Barta's bound for the XXZ model on a triangulated polyhedron with 12 vertices

For 12 spins 1/2, H = Σ (−SᵢˣSⱼˣ − SᵢʸSⱼʸ + 0.5 SᵢᶻSⱼᶻ) over 30 bonds: the path 1–2–…–12, 1–4, 1–5, 1–6, 2–4, 2–6, 3–6, 3–7, 4–7, 4–9, 5–9, 5–11, 5–12, 6–11, 7–9, 7–11, 8–10, 8–11, 9–12, 10–12. Bound the lowest energy E with total Sᶻ = 0, and the step from E to the lowest energy with Sᶻ = 1.

Bounds are rounded outwards (lower ones down, upper ones up) unless marked “about”, and the stars' minima are rounded down. Errors and the step's range come from the printed bounds.

Every exchange element is −1/2, though the graph has odd loops, so E ≥ min Hψ/ψ for any ψ > 0 on the 924 configurations with 6 spins down. If a counts antiparallel bonds, ψ = 1 has Hψ/ψ = 3.75 − 0.75a. As a is at most 20 and averages 30×2×6×6/(12×11) = 180/11, −11.25 ≤ E ≤ −8.522.

Take ψ = tᵃ with t = 1.14. Exchanging an antiparallel bond's spins adds −½t^(the change in a) to the diagonal energy. The worst configuration at each a:
a | configurations | down spins of the worst | Hψ/ψ
20 | 86 | {2,5,6,7,9,10} | −1.25 − ½(6 + 14t⁻²) ≥ −9.637
18 | 292 | {1,3,5,6,9,10} | −0.75 − ½(3t² + 10 + 5t⁻²) ≥ −9.624
16 | 318 | {1,3,4,5,9,10} | −0.25 − ½(2t⁴ + 6t² + 6 + 2t⁻²) ≥ −9.608
14 | 168 | {1,4,5,7,8,9} | 0.25 − ½(4t⁴ + 10t²) ≥ −9.626
12 | 56 | {2,3,4,7,8,9} | 0.75 − ½(2t⁶ + 6t⁴ + 4t²) ≥ −9.112
8 | 4 | {1…6} | 1.75 − ½(2t⁶ + 6t⁴) ≥ −5.512
So E ≥ −9.637. Raising t worsens the row a = 14, and lowering it a = 20. Numerically, those values of a hold 6.4% and 23% of the true state's weight.

For comparison, a star of d bonds with Sᶻ = m has its lowest level at −Δ/4 − ½√((d+1)²/4 + (Δ² − 1)m²) if |m| ≤ (d − 1)/2, where Δ = 0.5 is the zz coupling. Its polarized states, at Δd/4, lie higher. H is half the sum of the stars of 4 and 6 bonds around every site, with the minima −0.125 − ½√(2.5² − 0.75×0.5²) and −0.125 − ½√(3.5² − 0.75×0.5²), so E ≥ ½(−6×1.357 − 6×1.862) = −9.657.

The eigenvector certifies −9.08359 ≤ E ≤ −9.08358. Barta's and Rayleigh's bounds, each optimized, with parameters counted after symmetry and errors relative to that upper end:
  tᵃ (1 parameter): −9.634 (6.1%) and −9.019 (0.71%)
  a factor per bond (6 parameters): −9.496 (4.5%) and −9.051 (0.36%)
  + pairs at distance 2 (13 parameters): −9.216 (1.5%) and −9.0823 (0.014%)
  + all pairs (14 parameters): −9.212 (1.4%) and −9.0824 (0.013%)
Rayleigh's best t is about 1.163, and at its unrounded value Barta's bound is about −10.2.

With 5 spins down, such functions give [−8.871, −8.7315]. So by them alone the step lies between −8.871 + 9.0824 = 0.2114 and −8.7315 + 9.212 = 0.4805. That sector's eigenvector certifies [−8.73261, −8.73260], and the two eigenvectors narrow the difference to [0.35097, 0.35099].